A particle in a polyiamond of 27 triangles

▲A ·· ▲B ·· ·· ·· ·· ·· ··
▼C ▲D ▼E ▲F ▼G ·· ▼H ▲I ▼J
▲K ▼L ▲M ▼N ▲O ▼P ▲Q ▼R ··
·· ·· ▼S ▲T ▼U ▲V ▼W ▲X ··
·· ·· ·· ·· ▲Y ▼Z ·· ▼a ··

These equilateral triangles of side 1 are joined along their common edges. Bound the lowest eigenvalue λ₁ of the continuum −∇² with hard walls. How much must be known about the higher levels?

Bounds are rounded outwards (lower ones down, upper ones up), and the tabulated levels μ are rounded down and Ritz values up. Gaps come from the printed bounds.

The area is 27√3/4, so Faber–Krahn gives λ₁ ≥ 1.554. Along the three lattice directions, chord lengths ℓ are at most (4, 4, 3) in L, M, N, Q and V; (4, 3, 3) in D, E, F, S and W; (4, 4, 2) in O and R. Each chord costs at least π²/ℓ², |∇ψ|² is 2/3 of the three squared derivatives' sum, and no triangle, listed or not, has a smaller Σ1/ℓ² than the first, so λ₁ ≥ (2π²/3)(1/16 + 1/16 + 1/9) ≥ 1.553.

Crouzeix–Raviart functions are linear on each triangle and match only at edge midpoints. Their lowest level μ obeys μu = 16u − 4s, where s sums u over the other edges of an edge's two triangles. By Collatz–Wielandt, the largest s/u for any positive u on the 29 inner edges bounds μ from below:

edge | u | s | s/u ≤
AC | 9 | 30 | 3.334
BE | 29 | 46 + 51 = 97 | 3.345
CD | 30 | 9 + 46 + 47 = 102 | 3.400
DE | 46 | 29 + 30 + 47 + 51 = 157 | 3.414
DL | 47 | 30 + 46 + 30 + 55 = 161 | 3.426
EF | 51 | 29 + 46 + 34 + 65 = 174 | 3.412
FG | 34 | 51 + 65 = 116 | 3.412
FN | 65 | 51 + 34 + 68 + 70 = 223 | 3.431
HI | 4 | 4 + 9 = 13 | 3.250
IJ | 4 | 4 + 9 = 13 | 3.250
IR | 9 | 4 + 4 + 22 = 30 | 3.334
KL | 30 | 47 + 55 = 102 | 3.400
LM | 55 | 47 + 30 + 68 + 43 = 188 | 3.419
MN | 68 | 65 + 55 + 43 + 70 = 233 | 3.427
MS | 43 | 55 + 68 + 24 = 147 | 3.419
NO | 70 | 65 + 68 + 47 + 60 = 240 | 3.429
OP | 47 | 70 + 60 + 31 = 161 | 3.426
OU | 60 | 70 + 47 + 39 + 49 = 205 | 3.417
PQ | 31 | 47 + 22 + 35 = 104 | 3.355
QR | 22 | 9 + 31 + 35 = 75 | 3.410
QW | 35 | 31 + 22 + 40 + 24 = 117 | 3.343
ST | 24 | 43 + 39 = 82 | 3.417
TU | 39 | 60 + 24 + 49 = 133 | 3.411
UV | 49 | 60 + 39 + 40 + 29 = 168 | 3.429
VW | 40 | 35 + 49 + 29 + 24 = 137 | 3.425
VZ | 29 | 49 + 40 + 9 = 98 | 3.380
WX | 24 | 35 + 40 + 7 = 82 | 3.417
Xa | 7 | 24 | 3.429
YZ | 9 | 29 | 3.223

So μ ≥ 16 − 4×223/65 = 148/65, from FN. Liu's bound 1/λ₁ ≤ 1/μ + (0.1893h)² allows for what such functions miss on triangles of side h. With h = 1 it gives λ₁ ≥ 2.105. From above, take a continuous piecewise linear ψ with these values on the lattice with h = 1/2, where dots lie on the wall:

     ·       ·
   ·   ·   ·   ·
 ·   1   ·   4   ·   ·   ·   ·   ·   ·   ·
   ·   4   9  10   5   ·   ·   0   0   ·
     ·  10  16  14   ·   ·   ·   1   ·
   ·   5  13  19  17  12   8   3   ·
 ·   ·   ·  12  18  18  14   8   ·
           ·   9  12  12   9   4   ·
             ·   ·   ·   5   ·   1   ·
                   ·   1   ·   ·   ·
                 ·   ·   ·       ·

With Σψ² = 3398 and Σψψ′ = 8094 over neighbouring pairs, λ₁ ≤ 32(10194 − 8094)/(10194 + 8094) ≤ 3.675. On finer meshes, the same two methods give:

h | edges | μ | lower | upper | gap/upper | time
1/2 | 139 | 2.828 | 2.758 | 3.669 | 25% | 10 ms
1/4 | 602 | 3.0299 | 3.009 | 3.338 | 9.9% | 20 ms
1/8 | 2500 | 3.111 | 3.105 | 3.231 | 3.9% | 60 ms
1/16 | 10184 | 3.144 | 3.142 | 3.193 | 1.6% | 0.6 s (also bounding λ₂ to λ₅)

The finest mesh also proves λ₂ ≥ ρ = 4.79. For a normalized trial state u of energy Λ < ρ and a field σ with div σ = −Λu, let η² = ∫|σ − ∇u|². Lehmann–Goerisch gives 1/λ₁ ≤ 1/Λ + ρη²/(Λ²(ρ − Λ)).

degree | triangles | η² | lower | upper Λ | gap/upper | time
2 | 108 | 0.092 | 2.97 | 3.24 | 8.3% | 10 ms
4 | 108 | 0.0233 | 3.113 | 3.1817 | 2.2% | 20 ms
2 | 288, graded | 0.013 | 3.140 | 3.179 | 1.2% | 20 ms
4 | 468, graded | 0.00011 | 3.16700 | 3.167332 | 0.010% | 0.1 s

Keep degree 4 without grading, whose lowest Ritz values are 3.182, 4.847, 7.693 and 10.46. With n states, ρ must bound level n + 1 and exceed the n-th of these.

n | source of ρ | ρ | λ₁ ≥ | gap/3.182
1 | two equal discs (Krahn–Szegő) | 3.10 | no bound | –
1 | h = 1/2 | 4.15 | 3.085 | 3.0%
1 | h = 1/4 | 4.58 | 3.107 | 2.4%
1 | h = 1/16 | 4.79 | 3.113 | 2.2%
2 | h = 1/16 | 7.62 | 3.142 | 1.3%
4 | h = 1/16 | 10.5 | 3.147 | 1.1%